A moment bootstrap for the ionic Hubbard model on the lonsdaleite lattice at n = 1

Spin-½ electrons move on an infinite three-dimensional lattice with sites A, B, C and D in each cell. Each cell's bonds, with the far end's cell offset in brackets, are of two types:
  α: A–B, C–D
  β: B–C, C–B(1,0,0), C–B(0,1,0), D–A(0,0,1), D–A(1,0,1), D–A(0,1,1)
Each site has four bonds.

  H = −Σ_bonds t T_ij + Σ_sites [(U/2) q_i² + ε q_i],

with T_ij = Σ_σ (c†_iσ c_jσ + h.c.) and q_i = n_i − 1. Here t = 1 and U = 2; ε = 3 on A and C; ε = −3 on B and D. There is n = 1 electron per site, and e is the ground-state energy per site. Which families of operators raise the lower bound on e most?

Bounds on e are rounded outwards (lower ones down, upper ones up), and a tiny safety margin can shift even round values. Gaps and percentages come from the rounded bounds.

For any operators O_a, the matrix ⟨O_a† O_b⟩ is positive semidefinite. The expectation values (moments) of a ground state averaged over the symmetries of H, particle–hole included, obey this. So the least energy of all symmetric moments that do, and that have the given density, is a lower bound, which a sum of squares certifies. Sites are named by position, so B100 is site B of cell (1,0,0). The equations of motion
  [c↑(A111), H] = −[c↑(D010) + c↑(D100) + c↑(D110) + c↑(B111)] + 3 c↑(A111) + 2(n↓(A111) − ½) c↑(A111),
  [c↑(B110), H] = −[c↑(C010) + c↑(C100) + c↑(A110) + c↑(C110)] − 3 c↑(B110) + 2(n↓(B110) − ½) c↑(B110)
suggest which O to try.

Positive density matrices on single bonds, kept throughout, give e ≥ −4.35482. At that optimum the amplitudes g = ⟨c†_i↑ c_j↑⟩ around site A have Σg² = 4 × 0.4257² ≈ 0.725, above Pauli's limit ⟨n↑⟩(1 − ⟨n↑⟩) = 0.2404 × 0.7596 ≈ 0.183. Operators are taken from windows: those of radius 0 to 2, counted in bonds, around the sites B000 C000 B010 B100 hold 4, 14 and 39 sites. Taking as O every c_i and c†_i in the largest window gives −2.77463. That optimum has Σg² = 0.163² + 3 × 0.160² ≈ 0.103. The site is empty, spin up, spin down or doubly occupied with probabilities 0.744, 0.128, 0.128 and 0, for which Cauchy–Schwarz allows 0.128(√0.744 + √0)² ≈ 0.095, so no state has these moments. Adding b_iσ = (2n_i,−σ − 1)c_iσ gives −2.75161. With windows of radius 0, 1 and 2 this bound is −3.32536, −2.77581 and −2.75161.

Upper bounds come from trial states. Uncorrelated sites, filled at random so as to minimize just the on-site terms, have energy −2. A Hartree–Fock state with no appreciable local spins and about equal densities on equivalent sites gives e ≤ −2.73988. Separate rods holding 3/4 of the bonds, in matrix-product states of bond dimension 50, give e ≤ −2.57415. A gap is the distance from a lower bound to −2.73988, relative to the energy −2 + 2.73988 = 0.73988 gained over the uncorrelated sites.

Each round now tries every remaining family and keeps the best. One-site operators fill the window of radius 2, and the others that of radius 1, which has 13 bonds. Here a pair i, j is a bond; S is the spin. Adjoints and all spin components are included. The 4-site ρ is the density matrix of the sites B000 C000 D000 B010. A ground state also has ⟨[H, O]⟩ = 0, which is tried for number-conserving O of low degree whose equation needs no new moments. Each entry is the rise of the rounded lower bound, in percent of the distance 0.01173 from −2.75161 to the upper bound, and 0 stands for anything under 0.05.
family | new moments at first | round 1 | round 2 | round 3 | round 4
{n_i, n_i², S_i, c†_i c_j} | 305 | 0 | 0 | 0 | 0
{c_i c_i, c_i c_j} | 94 | 0 | 0 | 0 | 0
q_i c_j | 184 | 7.8 | 1.9 | kept | kept
S_i c_j | 216 | 11.3 | kept | kept | kept
c†_i c_j c_j | 183 | 1.4 | 0.5 | 0.8 | 1.5
S_i S_j | 34 | 0 | 0 | 0 | 0
{c†_i b_j, b†_i b_j} | 298 | 0 | 0 | 0 | 0
S_i b_j | 216 | 9.0 | 1.6 | 0.7 | 0.6
q_i b_j | 184 | 6.2 | 0.7 | 0.6 | 0.5
4-site ρ | 491 | 0.4 | 0 | 0.1 | 0.3
⟨[H, O]⟩ = 0 | 0 | 0.9 | 1.0 | 0.9 | kept
Most of what S_i b_j offered in round 1 is also supplied by S_i c_j. Most of what q_i c_j offered in round 1 is also supplied by S_i c_j.

In the ladder each row adds to those above it. The last columns are some uncertified means at one optimum. Sums and limits use their unrounded values.
added | moments | largest matrix | seconds for this solve alone | lower bound | gap | q_i on A and C | q_i on B and D | T_ij on α | T_ij on β | S_i·S_j on β | Σg² | its Cauchy–Schwarz limit
bonds only | 18 | 4 | <0.1 | −4.35482 | 218% | −0.519 | 0.519 | 1.703 | 1.703 | −0.293 | 0.725 | 0.181
c_i | 52 | 39 | <0.1 | −2.77463 | 4.7% | −0.744 | 0.744 | 0.651 | 0.641 | −0.086 | 0.103 | 0.095
b_i | 135 | 78 | 0.2 | −2.75161 | 1.6% | −0.769 | 0.769 | 0.621 | 0.613 | −0.086 | 0.095 | 0.102
S_i c_j | 351 | 104 | 0.7 | −2.75028 | 1.4% | −0.770 | 0.770 | 0.621 | 0.612 | −0.038 | 0.094 | 0.101
q_i c_j | 588 | 130 | 2 | −2.75006 | 1.4% | −0.770 | 0.770 | 0.620 | 0.612 | −0.037 | 0.094 | 0.101
⟨[H, O]⟩ = 0 | 588 | 130 | 2 | −2.74996 | 1.4% | −0.770 | 0.770 | 0.620 | 0.612 | −0.037 | 0.094 | 0.101
c†_i c_j c_j | 877 | 156 | 4 | −2.74978 | 1.3% | −0.771 | 0.771 | 0.620 | 0.612 | −0.037 | 0.094 | 0.101
A spin with four neighbours has Σ_j S_i·S_j ≥ −1.5. In the row 'b_i', site A holds a spin with probability 0.215, which allows −0.323, yet the sum is −0.347. The later rows respect this to 0.01 at that site.

From the bound −2.74978 after round 4, leaving out c_i costs 0.03838; b_i costs 0.00909; S_i c_j costs 0.00044; q_i c_j costs 0.00030; ⟨[H, O]⟩ = 0 costs 0.00019; c†_i c_j c_j costs 0.00018.

The gap 0.00990 of the best bound splits among the terms of H by the difference of their uncertified means:
term | coefficient per site | mean in the bound | in the best trial state | part of the gap
q_i² on A and C | 0.5 | 0.78944 | 0.80405 | 0.00731
q_i on A and C | 1.5 | −0.77058 | −0.77981 | −0.01385
q_i² on B and D | 0.5 | 0.78944 | 0.80405 | 0.00731
q_i on B and D | −1.5 | 0.77058 | 0.77981 | −0.01385
T_ij on α bonds | −0.5 | 0.62008 | 0.60334 | 0.00837
T_ij on β bonds | −1.5 | 0.61163 | 0.60189 | 0.01461

Result: −2.74978 ≤ e ≤ −2.73988, a gap of 1.3%.